Proving Temple's hypothesis for ¹Σ⁺, ³Σ⁺ and ³Π in OBe¹⁰⁺ at R = 0.5 bohr

Two electrons move in the continuum around fixed nuclei: O and Be are a distance R apart, where R = 0.5. In atomic units Ĥ = h₁ + h₂ + 1/r₁₂, with h = −∇²/2 − 8/r_O − 4/r_Be. Energies omit the nuclear repulsion, 32/0.5 = 64. The point group is C∞v, of whose rotations about the z axis only multiples of 45° are used to sort the states. In each of the sectors ¹Σ⁺ (totally symmetric), ³Σ⁺ and ³Π (transforming like x), the levels are E₀ ≤ E₁ ≤ …, with each multiplet counted once. How much repulsion must a bound on E₁ keep for Temple's inequality to bound E₀?

Bounds are rounded outwards (lower ones and ρ down, upper ones up). Gaps and widths come from the printed numbers, and the gaps are rounded up.

For a normalized ψ of K symmetrized correlated Gaussians, λ = ⟨Ĥ⟩ is an upper bound and r = (Ĥ − λ)ψ is the residual. If λ < ρ ≤ E₁, then (Ĥ − E₀)(Ĥ − ρ) ≥ 0, which gives Temple's E₀ ≥ λ − ‖r‖²/(ρ − λ). Even with half its kinetic energy, h is certified to stay above −75. So with T the electrons' kinetic energy and any s > 0, Ĥ + c ≥ (T + s)/2 for c = 150 + s/2. Dividing the product by Ĥ + c discounts the residual's short wavelengths, and gives the weighted bound E₀ ≥ λ − μ(ρ + c)/(ρ − λ) for a certified μ ≥ 2⟨r|(T + s)⁻¹|r⟩. Both norms are rounded up far enough to cover the rounding of λ.

The states of h below −3.5 are counted by the eigenvalues above 1 of its Birman–Schwinger kernel. Expanding that in 1300 Sturmians, with a bound on the rest, shows that eigenvalue number 31 is at most 0.951, so there are only 30: 10×σ + 6×π + 3×δ + φ. Gaussian orbitals |i⟩ approximate those, and 2×σ + 2×π more, marked °, allow for correlation. Bounds on their residuals prove h ≥ Σ eᵢ|i⟩⟨i| − 3.5(1 − P), where P projects on all 36. These are the main ones used below, with their radius about the centre of charge, their mean inverse distance from each kind of centre (which shows where they sit) and their e:

orbital | √⟨r²⟩ | ⟨1/r_O⟩ | ⟨1/r_Be⟩ | e
1σ | 0.264 | 7.90 | 2.13 | −40.203
2σ | 0.445 | 2.51 | 4.62 | −21.525
1π | 0.575 | 2.26 | 1.78 | −14.395
3σ | 0.761 | 2.19 | 1.24 | −12.595
4σ | 0.80 | 1.70 | 1.84 | −9.141
5σ | 1.1 | 1.21 | 1.56 | −8.587
2π | 0.92 | 1.35 | 1.41 | −8.203
3π | 1.3 | 1.10 | 0.95 | −6.900
6σ | 1.5 | 1.05 | 0.74 | −6.222
7σ | 1.7 | 0.89 | 0.95 | −4.967
4π | 1.5 | 0.77 | 0.79 | −4.587
5π | 1.9 | 0.75 | 0.77 | −4.567
10σ | 2.6 | 0.62 | 0.48 | −3.710
11σ° | 0.80 | 3.80 | 3.73 | −1.220
7π° | 0.91 | 2.25 | 2.56 | −0.686
8π° | 0.94 | 3.60 | 1.66 | 0.159
12σ° | 0.87 | 7.42 | 1.61 | 1.778

Without repulsion a configuration has its bare energy, the sum of its e. A state with an electron outside P is only known to lie above −40.203 − 3.5 = −43.703, a ceiling on every bound from these orbitals. Bazley's projection restores part of the repulsion: by Cauchy–Schwarz, 1/r₁₂ is at least the operator that is (Q r₁₂ Q)⁻¹ on a set Q of configurations and 0 elsewhere, so that replacement lowers every level. A bound is set either by an eigenvalue of the matrix inside Q or by something left outside. Q starts from the lowest two configurations. Each later step adds the lowest one outside if that holds the bound down, and otherwise the one that gains most at that step. The first few give a certificate: with their bare energies D on a diagonal and a rounded matrix M ≥ Q r₁₂ Q, completing squares in D + M⁻¹ − x leaves as many negative ones as there are eigenvalues below x. That is done with the exact M⁻¹ and shown rounded, without terms under 0.0005, and rounding M and x can leave it a little below the table's row for the same configurations. The conclusions use each table's last row, and not these short certificates. Each table also shows how far below λ the two bounds on E₀ fall with that ρ, rounded up.

¹Σ⁺ has 12·13/2 (σ⊗σ) + 8·9/2 (π⊗π) + 3·4/2 (δ⊗δ) + 1·2/2 (φ⊗φ) = 121 configurations. With K = 128 (12 s), λ = −75.629813, ‖r‖² = 22.0, s = 50, c = 175 and μ = 1.77×10⁻⁵.

added to Q | its bare energy | ρ set by | ρ | ρ − λ | Temple gap | weighted gap
nothing |  | 1σ 2σ | −61.73 | 13.899813 | 1.59 | 0.000145
(1σ)² | −40.203 − 40.203 = −80.406 | 1σ 2σ | −61.73 | 13.899813 | 1.59 | 0.000145
1σ 2σ | −40.203 − 21.525 = −61.728 | Q's matrix | −59.74 | 15.889813 | 1.39 | 0.000129
1σ 5σ | −40.203 − 8.587 = −48.790 | Q's matrix | −59.70 | 15.929813 | 1.39 | 0.000129
1σ 4σ | −40.203 − 9.141 = −49.344 | Q's matrix | −59.67 | 15.959813 | 1.38 | 0.000128
1σ 11σ° | −40.203 − 1.220 = −41.423 | Q's matrix | −59.63 | 15.999813 | 1.38 | 0.000128
1σ 7σ | −40.203 − 4.967 = −45.170 | Q's matrix | −59.59 | 16.039813 | 1.38 | 0.000128
all 121 |  | Q's matrix | −59.46 | 16.169813 | 1.37 | 0.000127

Dropping the repulsion already gives ρ > λ. For the first three, with x = −59.702:

rows of M | rows of M⁻¹, to four decimals | diagonal of D + M⁻¹ − x
0.280  −0.063  −0.018 | 3.6834  0.4671  0.1067 | −17.0206
−0.063  0.521  −0.106 | 0.4671  2.0175  0.2049 | −0.0085
−0.018  −0.106  1.085 | 0.1067  0.2049  0.9434 | 11.8554

The quadratic form is about −17.021(v₁ − 0.027v₂ − 0.006v₃)² + 11.856(v₃ + 0.018v₂)² + 0.0007v₂². Outside Q nothing is below 1σ 3σ at −52.798, so E₁ ≥ −59.702, against the table's −59.70.

³Σ⁺ has 12·11/2 (σ⊗σ) + 8·7/2 (π⊗π) + 3·2/2 (δ⊗δ) = 97 configurations. With K = 256 (45 s), λ = −59.738062, ‖r‖² = 14.8, s = 50, c = 175 and μ = 1.66×10⁻⁵.

added to Q | its bare energy | ρ set by | ρ | ρ − λ | Temple gap | weighted gap
nothing |  | 1σ 3σ | −52.80 | 6.938062 | 2.14 | 0.000293
1σ 2σ | −40.203 − 21.525 = −61.728 | 1σ 3σ | −52.80 | 6.938062 | 2.14 | 0.000293
1σ 3σ | −40.203 − 12.595 = −52.798 | Q's matrix | −51.35 | 8.388062 | 1.77 | 0.000245
1σ 6σ | −40.203 − 6.222 = −46.425 | Q's matrix | −51.30 | 8.438062 | 1.76 | 0.000244
1σ 12σ° | −40.203 + 1.778 = −38.425 | Q's matrix | −51.26 | 8.478062 | 1.75 | 0.000243
1σ 10σ | −40.203 − 3.710 = −43.913 | Q's matrix | −51.23 | 8.508062 | 1.74 | 0.000242
1π 8π° | −14.395 + 0.159 = −14.236 | Q's matrix | −51.22 | 8.518062 | 1.74 | 0.000242
all 97 |  | Q's matrix | −51.17 | 8.568062 | 1.73 | 0.000240

Dropping the repulsion already gives ρ > λ. For the first three, with x = −51.301:

rows of M | rows of M⁻¹, to four decimals | diagonal of D + M⁻¹ − x
0.570  −0.031  −0.010 | 1.7595  0.0854  0.0242 | −8.6675
−0.031  0.692  −0.189 | 0.0854  1.5048  0.2048 | 0.0078
−0.010  −0.189  1.393 | 0.0242  0.2048  0.7458 | 5.6218

The quadratic form is about −8.668(v₁ − 0.010v₂ − 0.003v₃)² + 5.622(v₃ + 0.036v₂)² + 0.0012v₂². Outside Q nothing is below 1σ 4σ at −49.344, so E₁ ≥ −51.301, against the table's −51.30.

³Π has 12·8 (σ⊗π) + 8·3 (π⊗δ) + 3·1 (δ⊗φ) = 123 configurations. With K = 256 (60 s), λ = −52.63745, ‖r‖² = 19.8, s = 50, c = 175 and μ = 5.06×10⁻⁵. This ψ also reaches ³Φ, which Bazley's bound puts above −43.941.

added to Q | its bare energy | ρ set by | ρ | ρ − λ | Temple gap | weighted gap
nothing |  | 1σ 2π | −48.41 | 4.22745 | 4.69 | 0.00152
1σ 1π | −40.203 − 14.395 = −54.598 | 1σ 2π | −48.41 | 4.22745 | 4.69 | 0.00152
1σ 2π | −40.203 − 8.203 = −48.406 | Q's matrix | −47.30 | 5.33745 | 3.71 | 0.00122
1σ 5π | −40.203 − 4.567 = −44.770 | Q's matrix | −47.26 | 5.37745 | 3.69 | 0.00121
1σ 7π° | −40.203 − 0.686 = −40.889 | Q's matrix | −47.21 | 5.42745 | 3.65 | 0.00120
1σ 8π° | −40.203 + 0.159 = −40.044 | Q's matrix | −47.20 | 5.43745 | 3.65 | 0.00119
1σ 4π | −40.203 − 4.587 = −44.790 | Q's matrix | −47.20 | 5.43745 | 3.65 | 0.00119
all 123 |  | Q's matrix | −47.18 | 5.45745 | 3.63 | 0.00119

Dropping the repulsion already gives ρ > λ. For the first three, with x = −47.258:

rows of M | rows of M⁻¹, to four decimals | diagonal of D + M⁻¹ − x
0.595  −0.071  −0.024 | 1.6998  0.1448  0.0447 | −5.6402
−0.071  0.914  −0.262 | 0.1448  1.1551  0.1736 | 0.0071
−0.024  −0.262  1.763 | 0.0447  0.1736  0.5936 | 3.0816

The quadratic form is about −5.640(v₁ − 0.026v₂ − 0.008v₃)² + 3.082(v₃ + 0.057v₂)² + 0.0009v₂². Outside Q nothing is below 1σ 3π at −47.103, so E₁ ≥ −47.258.

Below, E₀ is enclosed by λ and the smallest gap. Separate Ritz calculations bound E₁ from above. The width of E₀'s enclosure is given relative to the ionization energy (the ion's ground energy, from a separate trial function, less this level's upper bound: −40.195 + 75.629 = 35.434 for ¹Σ⁺, −40.195 + 59.738 = 19.543 for ³Σ⁺, −40.195 + 52.637 = 12.442 for ³Π).

sector | leading configurations of E₀ → E₁ (uncertified) | E₀ | width | E₁ | E₁ − E₀
¹Σ⁺ | (1σ)² (over 99%) → 1σ 2σ (99%) | [−75.629940, −75.629813] | 0.00036% | [−59.46, −59.201] | [16.169, 16.429]
³Σ⁺ | 1σ 2σ (over 99%) → 1σ 3σ (99%) | [−59.738302, −59.738062] | 0.0012% | [−51.17, −51.114] | [8.568, 8.625]
³Π | 1σ 1π (over 99%) → 1σ 2π (98%) | [−52.63864, −52.63745] | 0.0096% | [−47.18, −47.117] | [5.457, 5.522]

The second Ritz value of ψ's Gaussians, −59.164 in ¹Σ⁺, −51.102 in ³Σ⁺ and −47.050 in ³Π, is above E₁ and would be a false ρ. The lowest triplet is ³Σ⁺, as the same methods give ³Π ≥ −52.63864, ³Δ ≥ −46.554, ³Φ ≥ −43.941 and at least −43.703 in every other sector.